A donor in a parabolic well

The confinement has ω_z = 1. In effective atomic units and without spin, H = ½p² + ½z² − 1/r. Enclose E, the lowest level with L_z = m = 0 and odd parity under z → −z, in the 3D continuum.

Bounds, including intermediate ones, are rounded outwards (lower ones down, upper ones up). Gaps and percentages come from the printed numbers.

Expanded, H = H₀ − 1/r with H₀ = ½p² + ½z². Its spectrum in the sector starts at E₀ = 1.5·1 = 1.5.

Dropping the harmonic terms leaves the Coulomb level n = 2, so E ≥ −1/8. Giving 0.18p² to the attraction puts its level n = 2 at −0.125/0.36. Then H₀ − 0.18p² starts at 1.5·√0.64 ≥ 1.2000. Together, E ≥ 0.8527. From above, the trial function r e^(−λr) with nℓ = 2p has ⟨H⟩ = 0.5λ² − 0.5λ + 2.25/λ², and λ = 1.6 gives E ≤ 1.3590.

To prove E ≥ ε, show that H − ε has no negative eigenvalue. For a share t of the kinetic energy, write H − ε = [t(p² + λ²)/2 − 1/r] + W. The bracket is diagonal in the Sturmians, which are Coulomb functions with the common exponent λ and ⟨1/r⟩ = 1. Its entries are tλn − 1, with n = radial nodes + ℓ + 1, so only the first few are negative. If W ≥ 0, then W ≥ WP(PWP)⁻¹PW for any projector P (Aronszajn), and with P on a few Sturmians that leaves a finite matrix. For one function φ, with w = ⟨s, Wφ⟩ on each Sturmian s, the determinant changes sign, so that one negative eigenvalue is lifted, if ⟨φ, Wφ⟩ + Σw²/(tλn − 1) < 0. Sturmians left out of a table have w = 0.

Take t = 0.23, λ = 1.8 and ε = 0.94. Then H₀ − 0.115p² starts at 1.5·√0.77 ≥ 1.3162. That is at least ε + tλ²/2 = 1.3126, so W ≥ 0. For the single Sturmian φ with nℓ = 2p,
  Wφ = [2.772/r − 2.56 + ½z²]φ.
The table has each operator's element between s and φ at λ = 1. By scaling, w is their sum with the weights −2.56/1.8 ≈ −1.4222 and 0.5/1.8³ ≈ 0.085734, plus 2.772 for s = φ.
s (nℓ) | overlap | z² | w | tλn − 1 | w²/(tλn − 1)
2p | 2 | 9 | 0.6992 | −0.172 | −2.842
3p | −1 | −27/2 | 0.2648 | 0.242 | 0.2897
4p | 0 | 27√10/10 | 0.7320 | 0.656 | 0.8168
4f | 0 | 12√10/5 | 0.6507 | 0.656 | 0.6454
5p | 0 | −9√5/10 | −0.1725 | 1.07 | 0.02781
5f | 0 | −6√5/5 | −0.2300 | 1.07 | 0.04944
The last column and ⟨φ, Wφ⟩ = 0.6992 add up to −0.31 < 0. That lifts the bracket's only negative entry, so E ≥ 0.94.

Now P takes all Sturmians with n ≤ N. The upper bound is Rayleigh–Ritz's in the same shells, with its own λ, and both are checked in interval arithmetic.
N | functions | λ | t | lower | upper | gap/binding | seconds, given λ
2 | 1 | 1.8 | 0.23 | 0.94 | 1.36 | 0.97 | 0.008
3 | 2 | 2.4 | 0.145 | 0.96 | 1.27 | 0.71 | 0.009
4 | 4 | 2 | 0.174 | 1.012 | 1.126 | 0.26 | 0.01
6 | 9 | 2 | 0.164 | 1.041 | 1.082 | 0.095 | 0.01
8 | 16 | 2.5 | 0.113 | 1.0585 | 1.0713 | 0.030 | 0.01
11 | 30 | 3 | 0.082 | 1.0641 | 1.0675 | 0.0078 | 0.01
15 | 56 | 2.5 | 0.11 | 1.06602 | 1.06637 | 8.1e-4 | 0.01
21 | 110 | 3 | 0.082 | 1.066234 | 1.0662527 | 4.3e-5 | 0.02
29 | 210 | 3 | 0.082 | 1.06624833 | 1.06624869 | 8.3e-7 | 0.06
The binding energy obeys 0.43375131 ≤ E₀ − E ≤ 0.43375167, and relative gaps use its lower end. The earlier lower bounds fall short of the best upper one by 275% (free atom), 49% (shared kinetic energy) and 29% (one-function projection).

Keeping only the lowest angular momenta, at N = 21 and the same λ, with t searched afresh:
max ℓ | its weight in ψ at N = 29 (uncertified) | lower | upper
1 | 0.8123 | 0.95 | 1.24
3 | 0.1511 | 1.029 | 1.108
5 | 0.0289 | 1.053 | 1.079
7 | 0.0060 | 1.0616 | 1.0699
9 | 0.0013 | 1.0645 | 1.0674

The best Ritz function's moments (uncertified), with the first trial's in brackets, are ⟨1/r⟩ ≈ 0.610 (0.800), ⟨x² + y²⟩ ≈ 3.38 (1.17) and ⟨z²⟩ ≈ 1.37 (1.76).

Varying a factor on the confining frequencies:
factor | E₀ | binding at least | at most
0.3 | 0.45 | 0.30091 | 0.30092
0.7 | 1.05 | 0.38973 | 0.38975
1 | 1.5 | 0.43375 | 0.43376
1.4 | 2.1 | 0.47887 | 0.47888

The sector's lowest level of H + gz² is concave in g, and its slope is the mean ⟨z²⟩. So the chords between lower bounds at ±g and E ≤ 1.06624869 enclose that mean.
g | lower at g | lower at −g | mean ≥ | ≤
0.1 | 1.19753386 | 0.92208146 | 1.31 | 1.45
0.01 | 1.07989595 | 1.05247339 | 1.364 | 1.378
0.002 | 1.06898792 | 1.06350365 | 1.3696 | 1.3726